Closing an energy window from both sides: 8 electrons in 8 orbitals of acrylic acid with its C1–H7 bond stretched to 2.25 Å

Acrylic acid (C₃H₄O₂, SMILES C=CC(=O)O, with its heavy atoms numbered from the left), with its C1–H7 bond stretched from 1.08 to 2.25 Å. Bond lengths in Å: C1–C2 1.32; C2–C3 1.48; C1–H6 1.08. We keep 8 electrons in 8 localized RHF/6-31G orbitals, and freeze the other 30. Filled in the mean field: 1 = σ(C2–C3), 2 = σ(C1–H6), 3 = σ(C1–H7), 4 = π(C1–C2). Empty: 5 = π*(C1–C2), 6 = σ*(C1–H7), 7 = σ*(C1–H6), 8 = σ*(C2–C3).

H = Σ h_pq E_pq + ½ Σ (pq|rs)(E_pq E_rs − δ_qr E_ps), where E_pq = a_p†a_q + b_p†b_q, and a and b annihilate up and down electrons. Our bounds are for this finite model, defined by these rounded integrals, with h_pq = h_qp, (pq|rs) = (qp|rs) = (rs|pq) and all others zero. Repulsion integrals under 15 were replaced by their mean field. All energies are in millihartree.
h11 = −3200, h22 = −3239, h33 = −2491, h44 = −2906, h55 = −2740, h66 = −2378, h77 = −2292, h88 = −2161, h12 = 34, h13 = −28, h16 = 38, h17 = −25, h18 = −214, h23 = −50, h26 = −32, h27 = −339, h28 = 4, h36 = −537, h37 = −17, h38 = −24, h45 = −130, h67 = 10, h68 = −34, h78 = 68
(11|11) = 717, (11|22) = 220, (11|33) = 219, (11|44) = 391, (11|55) = 380, (11|66) = 224, (11|77) = 222, (11|88) = 652, (22|22) = 698, (22|33) = 335, (22|44) = 356, (22|55) = 418, (22|66) = 351, (22|77) = 646, (22|88) = 230, (33|33) = 441, (33|44) = 287, (33|55) = 320, (33|66) = 453, (33|77) = 325, (33|88) = 220, (44|44) = 445, (44|55) = 458, (44|66) = 299, (44|77) = 347, (44|88) = 394, (55|55) = 503, (55|66) = 338, (55|77) = 403, (55|88) = 388, (66|66) = 494, (66|77) = 341, (66|88) = 227, (77|77) = 652, (77|88) = 230, (88|88) = 643
(14|14) = 25, (15|15) = 20, (18|18) = 153, (23|23) = 22, (24|24) = 19, (25|25) = 35, (26|26) = 23, (27|27) = 156, (35|35) = 15, (36|36) = 174, (37|37) = 18, (45|45) = 136, (48|48) = 15, (56|56) = 15, (57|57) = 20, (58|58) = 18, (67|67) = 18
(11|16) = −38, (11|17) = 25, (11|18) = −17, (11|27) = 32, (11|28) = −16, (11|36) = 47, (11|37) = −16, (11|38) = 21, (11|45) = −111, (11|67) = −20, (22|18) = 32, (22|23) = −15, (22|26) = −15, (22|27) = 20, (22|28) = 28, (22|36) = 135, (22|37) = 36, (22|45) = 117, (22|68) = −15, (33|18) = 16, (33|23) = 26, (33|26) = 24, (33|27) = 60, (33|38) = −18, (33|45) = 70, (44|18) = 67, (44|27) = 67, (44|36) = 98, (44|45) = −18, (44|67) = −24, (55|18) = 77, (55|27) = 91, (55|36) = 122, (55|67) = −22, (55|68) = −18, (66|16) = 15, (66|18) = 20, (66|23) = 23, (66|26) = 21, (66|27) = 75, (66|38) = −18, (66|45) = 75, (77|17) = −16, (77|18) = 31, (77|23) = −20, (77|26) = −17, (77|28) = 24, (77|36) = 130, (77|37) = 33, (77|45) = 107, (77|68) = −15, (88|16) = −32, (88|17) = 21, (88|27) = 34, (88|28) = −15, (88|36) = 50, (88|37) = −15, (88|38) = 21, (88|45) = −110, (88|67) = −21
(14|15) = −21, (14|58) = −17, (15|58) = 17, (18|45) = −36, (23|26) = 21, (23|27) = 24, (24|25) = 25, (24|57) = 17, (25|47) = 16, (25|57) = 24, (27|36) = 44, (27|37) = −20, (27|45) = 38, (27|67) = −15, (36|45) = 43, (36|67) = −16, (36|68) = −15, (48|58) = −15

We want a narrow window on the energy E of the lowest singlet. Is the lower bound or the trial state more at fault? The variational 2-RDM (two-electron reduced density matrix) lower bound, or bootstrap, is a semidefinite program. Its unknowns are the one- and two-body moments (expectation values), and it minimizes ⟨H⟩ under conditions that the true state meets. The moments that it finds, the minimizer, need not be those of any state. They can be taken real, and averaged over spin rotations and the changes of orbitals' signs that leave H unchanged. We start with the sum rules ⟨N⟩ = 8, ⟨E_pq N⟩ = 8⟨E_pq⟩ and ⟨S²⟩ = 0, and with ⟨O†O⟩ ≥ 0 for every O that removes two electrons (the P condition), adds two (Q) or moves one (G). At each step we try further conditions, going on to larger ones, up to a limit, if none gains much. We shortlist them by their results, and from that list keep the cheapest that gains at least half as much as the best. We then try some larger trial states, and take the smallest that would gain more than that condition did. As if full CI were out of reach, we allow at most 1499 coefficients.

For orbital 1, say, α1 = a1†a1, β1 = b1†b1, α1′ = 1 − α1, n1 = E11, m1 = 2 − n1, and z1 projects on zero occupation. A configuration lists the number of electrons in each orbital. The upper bound comes from a cheap configuration-interaction (CI) trial state, here CI in the configurations 22220000, 22020200, 22202000, 20220020, 02220002 and 22111100, at −14378.513. Its main configurations, with their weights rounded down, are 22220000 86.9%, 22020200 9.4%, 22202000 2.4%, 20220020 0.56%, 02220002 0.42%, 22111100 0.18%. We start from the minimizer's likeliest configuration, and add others, now and later, in order of their gains in perturbation theory. Numbers are computed in floating point unless they are called proved. Proved bounds are rounded outwards. Unproved energies and gains can be off by 1 in their last digit, as we round them so that they add up. Working uses the printed numbers, an expectation value given without working uses the unrounded moments, and a 0 may be a small number rounded.

Step 1. P, Q and G give −14406.193, which leaves a gap of 27.680. We show a few of the moments, rounded, in units of 10⁻⁴. We mostly pick ones that differ a lot from the trial state's, or that a test below depends on.
moment | meaning | trial state | minimizer
m1n8 | holes in σ(C2–C3) times electrons in σ*(C2–C3) | 170 | 261
m3m4 | holes in σ(C1–H7) times holes in π(C1–C2) | 19 | 862
m3n5 | holes in σ(C1–H7) times electrons in π*(C1–C2) | 19 | 876
m4n8 | holes in π(C1–C2) times electrons in σ*(C2–C3) | 0 | 233
E54² | a pair from π(C1–C2) to π*(C1–C2) | −2937 | −3732
E63² | a pair from σ(C1–H7) to σ*(C1–H7) | −5723 | −6428
E86n5 | an electron from σ*(C1–H7) to σ*(C2–C3), times electrons in π*(C1–C2) | 0 | 373
Against the trial state, the minimizer changes the terms of H that move no electrons by +42.04. Among the others, it saves most on moving a pair from σ(C1–H7) to σ*(C1–H7) (−12.28), then a pair from π(C1–C2) to π*(C1–C2) (−10.82), then a pair from σ(C1–H6) to σ*(C1–H6) (−7.02).
With K = n5 + n6 + n7 + n8 electrons excited, ⟨K(K − 1)⟩/⟨K⟩ would be 1 for double excitations alone. It is 1.00 in the trial state and 1.81 in the minimizer, whose excitations come in larger bunches.

Erdahl's T1 condition is ⟨O†O + OO†⟩ ≥ 0 for any sum O of products of three annihilators. The three-body terms cancel. T2 is like T1, but for products of a creator followed by two annihilators. The negative eigenvalues of the whole T1 matrix, over spin orbitals, add up to −3307 in those units, with most weight on products of the orbitals 346 (6%), 356 (5%), 158 (5%) and 148 (5%). Those of T2 add up to −16539, led by 5†45 (3%), 3†46 (3%), 6†35 (2%) and 5†48 (2%).

To find the numbered tests, we scan thousands of simple inequalities at the minimizer, and pick a few that it breaks, favouring short ones with a large estimated gain.

(1) X = α1′ + β4′ − α8 takes integer values, so X(X − 1) ≥ 0.
⟨½X(X − 1)⟩ = ⟨α8 + α1′β4′ − α1′α8 − β4′α8⟩ = 76 + 43 − 69 − 63 = −13, which is impossible. The trial state gives 0.

(2) This tests the amplitude for moving an electron from σ*(C1–H7) to σ*(C2–C3) with the T1 operators u = a1b4a8, v = a1b5a8 and w = a1b5a6, writing (u,v) for ⟨u†v + vu†⟩.
(u,u) = ⟨α1β4α8 + α1′β4′α8′⟩ = ⟨α8 + α1′β4′ − α1′α8 − β4′α8⟩ = 76 + 43 − 69 − 63 = −13, which is already impossible
(v,v) = ⟨α1β5α8 + α1′β5′α8′⟩ = ⟨α1′ − α1′β5 − α1′α8 + β5α8⟩ = 72 − 39 − 69 + 59 = 23
(w,w) = ⟨α1β5α6 + α1′β5′α6′⟩ = ⟨α1′ − α1′β5 − α1′α6 + β5α6⟩ = 72 − 39 − 28 + 202 = 207
(u,v) = ⟨−b5†b4α1′ + b5†b4α8⟩ = −(−8) + (−1) = 7
(u,w) = ⟨a6†b5†b4a8⟩ = −5
(v,w) = ⟨−a8†a6α1′ + a8†a6β5⟩ = −0 + 93 = 93
For O = 3u − 3v + w, (O,O) = 9(−13) + 9(23) + 207 − 18(7) + 6(−5) − 6(93) = −417, which is impossible. The trial state gives 47.

Braces limit O to some orbitals. Three sets in braces give the orbitals for each of O's three factors. Doublet or quartet limits O to that spin. We can ask that a few orbitals have a positive reduced density matrix, with only the electron numbers and spins that the other orbitals can complete. Its higher moments are new unknowns, shared with any other condition on those orbitals.
A condition's cost is its number of Lagrange multipliers: one for an equation or inequality, and r(r + 1)/2 for each spin block with r rows, which makes 6304 for P, Q and G. Its least eigenvalue is that of its matrix at the current minimizer, in the moments' units, with a row for each distinct product of operators. Its gain is the rise in the bound when we add it and solve again. A density matrix has a row for each allowed state. Higher moments are chosen to make the least eigenvalue as large as possible, even where kept conditions share them.
To search for good orbitals for a type of condition, we estimate the gains of many choices, solve with up to three of the most promising, and list the best. Other candidates may just take the orbitals of a numbered test. In all we solve with 12 conditions, and list 8.
condition | cost | least eigenvalue | gain
(2) alone | 1 | – | 0.325
(1) alone | 1 | – | 0.077
(2) with any coefficients | 6 | −22 | 0.436
density matrix of {1,4,8} | 105 | −2.3 | 0.501
quartet T2 on {2,4,5,7} | 300 | −33 | 1.858
T2 on {2,5,7}†{4,5}{2,4,5} | 345 | −35 | 1.185
quartet T2 on {1,4,5,8}†{1,5}{4,5,6,8} | 406 | −38 | 0.834
T2 on {4,5,7} | 423 | −27 | 0.371
We keep quartet T2 on {2,4,5,7}, and the gap falls to 25.822.

We can also lower the upper bound. The trial state has 7 coefficients, one for each spin-adapted configuration, and we try some with more.
trial state | coefficients | fall in energy
the same CI with 22002200 and 21211010 added | 10 | 6.425
CI with no singly occupied orbital (DOCI) | 70 | 8.158
CI with a fixed number of electrons in each group of orbitals (2 in {1,8}, 2 in {2,7}, 2 in {3,6}, 2 in {4,5}) | 150 | 15.270
CISDTQ (up to four electrons moved from 22220000) | 1195 | 19.541
We move to the same CI with 22002200 and 21211010 added, at −14384.938, and the gap falls to 19.397.

Step 2.
moment | meaning | trial state | minimizer
m3m4 | holes in σ(C1–H7) times holes in π(C1–C2) | 174 | 874
m3n5 | holes in σ(C1–H7) times electrons in π*(C1–C2) | 174 | 918
m4n8 | holes in π(C1–C2) times electrons in σ*(C2–C3) | 0 | 226
E63² | a pair from σ(C1–H7) to σ*(C1–H7) | −6063 | −6439
E86m4 | an electron from σ*(C1–H7) to σ*(C2–C3), times holes in π(C1–C2) | 0 | 349
⟨K(K − 1)⟩/⟨K⟩ is 1.75, against 1.10 in the trial state.

The negative eigenvalues of T1 add up to −3232, led by 356 (8%), 148 (6%), 247 (5%) and 346 (4%). Those of T2 add up to −14890, led by 6†35 (3%), 3†46 (3%), 4†36 (3%) and 5†45 (2%).

(3) This tests the amplitude for moving an electron from σ*(C1–H7) to σ*(C2–C3) with the T1 operators u = a1b4a8, v = a1b5a8 and w = a1b5a6.
(u,u) = ⟨α1β4α8 + α1′β4′α8′⟩ = ⟨α8 + α1′β4′ − α1′α8 − β4′α8⟩ = 76 + 39 − 69 − 60 = −14, which is already impossible
(v,v) = ⟨α1β5α8 + α1′β5′α8′⟩ = ⟨α1′ − α1′β5 − α1′α8 + β5α8⟩ = 73 − 36 − 69 + 58 = 26
(w,w) = ⟨α1β5α6 + α1′β5′α6′⟩ = ⟨α1′ − α1′β5 − α1′α6 + β5α6⟩ = 73 − 36 − 26 + 211 = 222
(u,v) = ⟨−b5†b4α1′ + b5†b4α8⟩ = −(−8) + (−1) = 7
(u,w) = ⟨a6†b5†b4a8⟩ = −3
(v,w) = ⟨−a8†a6α1′ + a8†a6β5⟩ = −0 + 92 = 92
For O = 4u − 3v + w, (O,O) = 16(−14) + 9(26) + 222 − 24(7) + 8(−3) − 6(92) = −512, which is impossible. The trial state gives 85.

(4) This tests the amplitude for moving an electron from σ*(C1–H7) to σ*(C2–C3) with the T2 operators u = b8†b4a8, v = b1†a1b4 and w = b6†b4a8.
(u,u) = ⟨β4α8β8′ + β4′α8′β8⟩ = ⟨α8 − β4′α8 + β4′β8 − α8β8⟩ = 76 − 60 + 54 − 63 = 7
(v,v) = ⟨α1β1′β4 + α1′β1β4′⟩ = ⟨β1′ − α1′β1′ + α1′β4′ − β1′β4′⟩ = 73 − 64 + 39 − 35 = 13
(w,w) = ⟨β4β6′α8 + β4′β6α8′⟩ = ⟨α8 + β4′β6 − β4′α8 − β6α8⟩ = 76 + 206 − 60 − 30 = 192
(u,v) = ⟨a1†b8†b1a8⟩ = 6
(u,w) = ⟨b8†b6β4′ − b8†b6α8⟩ = 89 − 1 = 88
(v,w) = ⟨a8†b1†b6a1⟩ = 0
For O = 3u − v − w, (O,O) = 9(7) + 13 + 192 − 6(6) − 6(88) + 2(0) = −296, which is impossible. The trial state gives 85. Mixing in 296/381 ≈ 78% of the trial state would repair it, so alone it can close at most that much of the gap.

T2′ extends T2 by letting each of its two squares add its own single annihilators, on any of the same orbitals, to O.
We solve with 13 conditions, and list 9.
condition | cost | least eigenvalue | gain
(3) alone | 1 | – | 0.325
(4) alone | 1 | – | 0.215
T1 on {1}{4,5}{6,8} | 46 | −30 | 0.529
T2 on {2,5,7}†{4,5}{2,4,5} | 345 | −6.6 | 0.031
T2 on {4,6,8} | 423 | −36 | 0.246
density matrix of {1,4,6,8} | 945 | −1.3 | 1.128
T2′ on {1,6,8}†{4,5}{1,7,8} | 1347 | −40 | 0.626
T2 on {1,6,8}†{4,5}{1,2,7,8} | 1476 | −40 | 0.653
quartet T2 on {1,2,3,5,6,7}†{3,5,6,7}{4,5,6,7} | 1830 | −84 | 0.782
The last addition has cut the gain of T2 on {2,5,7}†{4,5}{2,4,5} from 1.185 to 0.031. We keep the density matrix of {1,4,6,8}, and the gap falls to 18.269.

trial state | coefficients | fall in energy
the same CI with 12211001 and 20020220 added | 13 | 3.381
the same CI with 12211001, 20020220, 02020202, 22020110, 21120110, 22020101, 20202020 and 21120020 added | 20 | 9.063
CISD (up to two electrons moved from 22220000) | 153 | 2.290
CISDTQ (up to four electrons moved from 22220000) | 1195 | 13.116
We move to the same CI with 12211001 and 20020220 added, at −14388.319, and the gap falls to 14.888.

Step 3.
moment | meaning | trial state | minimizer
m3 | holes in σ(C1–H7) | 2183 | 2525
z4 | π(C1–C2) empty | 311 | 354
m3n5 | holes in σ(C1–H7) times electrons in π*(C1–C2) | 174 | 563
m4n5 | holes in π(C1–C2) times electrons in π*(C1–C2) | 1285 | 1527
E62E73 | electrons from σ(C1–H6) to σ*(C1–H7) and from σ(C1–H7) to σ*(C1–H6) | 0 | 751
Against the trial state, the minimizer changes the terms of H that move no electrons by +24.77. Among the others, it saves most on moving two electrons from σ(C1–H6) and σ(C1–H7) to σ*(C1–H7) and σ*(C1–H6) (−5.88), then a pair from σ(C2–C3) to σ*(C2–C3) (−4.64), then a pair from σ(C1–H7) to σ*(C1–H7) (−4.51).
⟨K(K − 1)⟩/⟨K⟩ is 1.55, against 1.12 in the trial state.

The negative eigenvalues of T1 add up to −2464, led by 356 (7%), 247 (6%), 346 (5%) and 257 (5%). Those of T2 add up to −10976, led by 4†36 (3%), 5†45 (2%), 5†36 (2%) and 6†45 (2%).

(5) X = α4′ + β4′ − α5 takes integer values, so X(X − 1) ≥ 0.
⟨½X(X − 1)⟩ = ⟨α5 + α4′β4′ − α4′α5 − β4′α5⟩ = 405 + 354 − 389 − 374 = −4, which is impossible. The trial state gives 0.

(6) This tests the amplitude for moving two electrons from π(C1–C2) and π*(C1–C2) to σ(C2–C3) and σ*(C2–C3) with the T1 operators u = a4b4a5, v = b1a4a8 and w = a2b2a5.
(u,u) = ⟨α4β4α5 + α4′β4′α5′⟩ = ⟨α5 + α4′β4′ − α4′α5 − β4′α5⟩ = 405 + 354 − 389 − 374 = −4, which is already impossible
(v,v) = ⟨β1α4α8 + β1′α4′α8′⟩ = ⟨α8 + β1′α4′ − β1′α8 − α4′α8⟩ = 73 + 15 − 58 − 19 = 11
(w,w) = ⟨α2β2α5 + α2′β2′α5′⟩ = ⟨α5 + α2′β2′ − α2′α5 − β2′α5⟩ = 405 + 92 − 37 − 41 = 419
(u,v) = ⟨−a8†b1†b4a5⟩ = −11
(u,w) = ⟨a4†b4†b2a2⟩ = 44
(v,w) = 0
For O = 8u + 4v − w, (O,O) = 64(−4) + 16(11) + 419 + 64(−11) − 16(44) − 8(0) = −1069, which is impossible. The trial state gives 482. So alone it can close at most 1069/1551 ≈ 69% of the gap.

We solve with 12 conditions, and list 9.
condition | cost | least eigenvalue | gain
(5) alone | 1 | – | 0.011
(6) alone | 1 | – | 0.078
(6) with any coefficients | 6 | −14 | 0.089
density matrix of {4,5} | 15 | −1.1 | 0.011
T1 on {2,3,6,7} | 220 | −38 | 0.624
T2 on {4,5,6,7}†{3,6}{3,6,7} | 606 | −49 | 0.249
quartet T2 on {2,3,4,6,7}†{3,5,6,7}{4,5,6,7} | 1275 | −67 | 0.480
quartet T2 on {1,2,3,5,6,7}†{3,5,6,7}{4,5,6,7} | 1830 | −58 | 0.543
T2 on {2,3,6,7} | 2380 | −49 | 0.601
We keep T1 on {2,3,6,7}, and the gap falls to 14.264.

trial state | coefficients | fall in energy
the same CI with 02020202 and 21120110 added | 16 | 2.677
multireference CISD (up to two electrons moved from 22220000 or 22020200) | 261 | 7.898
CISDT (up to three electrons moved from 22220000) | 569 | −0.559
CI with at most two singly occupied orbitals | 630 | 2.440
We move to the same CI with 02020202 and 21120110 added, at −14390.996, and the gap falls to 11.587.

Step 4.
moment | meaning | trial state | minimizer
m3 | holes in σ(C1–H7) | 2208 | 2533
n6 | electrons in σ*(C1–H7) | 2208 | 2504
m3m4 | holes in σ(C1–H7) times holes in π(C1–C2) | 171 | 425
m4n5 | holes in π(C1–C2) times electrons in π*(C1–C2) | 1276 | 1509
E63² | a pair from σ(C1–H7) to σ*(C1–H7) | −6218 | −6456
⟨K(K − 1)⟩/⟨K⟩ is 1.42, against 1.13 in the trial state.

The negative eigenvalues of T1 add up to −1919, led by 356 (7%), 346 (5%), 247 (5%) and 257 (5%). Those of T2 add up to −8191, led by 4†36 (3%), 3†45 (3%), 5†45 (3%) and 5†36 (3%).

(7) This tests the amplitude for moving a pair from σ(C1–H7) to π*(C1–C2) with the T2 operators u = b3†a4a5, v = b4†a3a5 and w = b5†a3a4.
(u,u) = ⟨β3′α4α5 + β3α4′α5′⟩ = ⟨α4′ − β3′α4′ + β3′α5 − α4′α5⟩ = 395 − 114 + 108 − 387 = 2
(v,v) = ⟨α3β4′α5 + α3′β4α5′⟩ = ⟨α3′ − α3′β4′ − α3′α5 + β4′α5⟩ = 1267 − 114 − 105 + 368 = 1416
(w,w) = ⟨α3α4β5′ + α3′α4′β5⟩ = ⟨1 − α3′ − α4′ − β5 + α3′α4′ + α3′β5 + α4′β5⟩ = 10000 − 1267 − 395 − 404 + 98 + 108 + 368 = 8508
(u,v) = ⟨−a4†b4†b3a3⟩ = 18
(u,w) = ⟨a5†b5†b3a3⟩ = −321
(v,w) = ⟨−a5†b5†b4a4⟩ = 1810
For O = 18u − v + w, (O,O) = 324(2) + 1416 + 8508 − 36(18) + 36(−321) − 2(1810) = −5252, which is impossible. The trial state gives 7510. So alone it can close at most 5252/12762 ≈ 41% of the gap.

We solve with 11 conditions, and list 7.
condition | cost | least eigenvalue | gain
(7) alone | 1 | – | 0.035
density matrix of {3,4,5} | 105 | −1.7 | 0.086
T2 on {3,4,5} | 423 | −17 | 0.042
T2 on {2,3,6}†{4,5}{1,3,6} | 837 | −25 | 0.147
quartet T2 on {3,4,5,6,7} | 1275 | −47 | 0.304
T2 on {2,3,6,7} | 2380 | −6.4 | 0.090
T1 on {2,4,5,6,7,8} | 2695 | −24 | 0.879
We keep T1 on {2,4,5,6,7,8}, and the gap falls to 10.708.

trial state | coefficients | fall in energy
the same CI with 22020110 and 22020101 added | 18 | 1.895
the same CI with 22020110, 22020101, 20202020 and 20222000 added | 20 | 2.936
CI with a fixed number of electrons in each group of orbitals (2 in {1,8}, 2 in {2,7}, 2 in {3,6}, 2 in {4,5}) | 150 | 2.787
multireference CISD (up to two electrons moved from 22220000 or 22020200) | 261 | 5.221
We move to the same CI with 22020110 and 22020101 added, at −14392.891, and the gap falls to 8.813.

Step 5.
moment | meaning | trial state | minimizer
m4 | holes in π(C1–C2) | 654 | 777
n5 | electrons in π*(C1–C2) | 654 | 792
z1 | σ(C2–C3) empty | 48 | 59
E14E85 | electrons from π(C1–C2) to σ(C2–C3) and from π*(C1–C2) to σ*(C2–C3) | 0 | 33
E63E54 | electrons from σ(C1–H7) to σ*(C1–H7) and from π(C1–C2) to π*(C1–C2) | −787 | −1215
Against the trial state, the minimizer changes the terms of H that move no electrons by +16.58. Among the others, it saves most on moving two electrons from σ(C1–H7) and π(C1–C2) to π*(C1–C2) and σ*(C1–H7) (−3.68), then a pair from π(C1–C2) to π*(C1–C2) (−2.82), then a pair from σ(C1–H6) to σ*(C1–H6) (−2.17).

The negative eigenvalues of T1 add up to −1288, led by 456 (6%), 367 (6%), 356 (5%) and 346 (5%). Those of T2 add up to −5710, led by 3†45 (3%), 3†36 (2%), 5†45 (2%) and 5†36 (2%).

(8) This tests the amplitude for moving two electrons from σ(C2–C3) and π*(C1–C2) to π(C1–C2) and σ*(C2–C3) with the T2 operators u = b1†a1b4, v = a5†a1a8 and w = b8†a1b5.
(u,u) = ⟨α1β1′β4 + α1′β1β4′⟩ = ⟨β1′ − α1′β1′ + α1′β4′ − β1′β4′⟩ = 68 − 59 + 15 − 15 = 9
(v,v) = ⟨α1α5′α8 + α1′α5α8′⟩ = ⟨α8 + α1′α5 − α1′α8 − α5α8⟩ = 72 + 21 − 63 − 19 = 11
(w,w) = ⟨α1β5β8′ + α1′β5′β8⟩ = ⟨β5 − α1′β5 + α1′β8 − β5β8⟩ = 396 − 24 + 57 − 19 = 410
(u,v) = ⟨a8†b1†b4a5⟩ = 13
(u,w) = ⟨b4†b8†b5b1⟩ = 65
(v,w) = ⟨a8†b8†b5a5⟩ = 26
For O = 7u − 4v − w, (O,O) = 49(9) + 16(11) + 410 − 56(13) − 14(65) + 8(26) = −403, which is impossible. The trial state gives 168.

We solve with 11 conditions, and list 7.
condition | cost | least eigenvalue | gain
density matrix of {1,4,5,8} | 945 | −0.38 | 0.221
T2′ on {1,5,8}†{1,8}{1,4,5} | 981 | −17 | 0.098
quartet T2 on {1,4,8}†{1,4,5,6,8}{3,4,5,6,8} | 1035 | −13 | 0.131
quartet T2 on {3,4,5,6,7} | 1275 | −25 | 0.100
T2 on {1,4,5,8} | 2380 | −19 | 0.109
T1 on {1,2,3,4,5,8} | 2695 | −16 | 0.304
quartet T2 on {2,3,4,5,6,7} | 4095 | −31 | 0.515
We keep T1 on {1,2,3,4,5,8}, and the gap falls to 8.509.

trial state | coefficients | fall in energy
the same CI with 20202020, 21120020, 20222000, 21011210, 02202002, 12011201, 12120200 and 21102110 added | 29 | 3.099
CI with a fixed number of electrons in each group of orbitals (2 in {1,8}, 2 in {2,7}, 2 in {3,6}, 2 in {4,5}) | 150 | 0.892
multireference CISD (up to two electrons moved from 22220000 or 22020200) | 261 | 3.326
multireference CISD (up to two electrons moved from 22220000, 22020200 or 22202000) | 366 | 4.769
We move to the same CI with 20202020, 21120020, 20222000, 21011210, 02202002, 12011201, 12120200 and 21102110 added, at −14395.990, and the gap falls to 5.410.

We stop here, at our limit of five steps.

These five additions cost 6855. Leaving out each addition in turn would lose 0.142, 0.517, 0.388, 0.717 and 0.304. For comparison, with the last trial state, P, Q and G would leave 4.344 with all of T1 at a cost of 15792, or 2.645 with all of T2′ at a cost of 164856.

For the conditions that we kept, the Lagrange multipliers write H as a constant plus terms with nonnegative expectation values (a sum-of-squares certificate, too long to print). Rounding them and the trial state, checking in exact arithmetic and rounding the result outwards proves −14401.401 ≤ E ≤ −14395.990.
Evaluating the certificate in the trial state shows where the remaining gap is, rounded so as to add up: 0.431 in P, 0.222 in Q, 3.215 in G, 0.090 in quartet T2 on {2,4,5,7}, 0.264 in the density matrix of {1,4,6,8}, 0.428 in T1 on {2,3,6,7}, 0.447 in T1 on {2,4,5,6,7,8} and 0.313 in T1 on {1,2,3,4,5,8}. Full CI, which is affordable here, gives −14398.351, so 2.361 of the gap is the trial state's own error.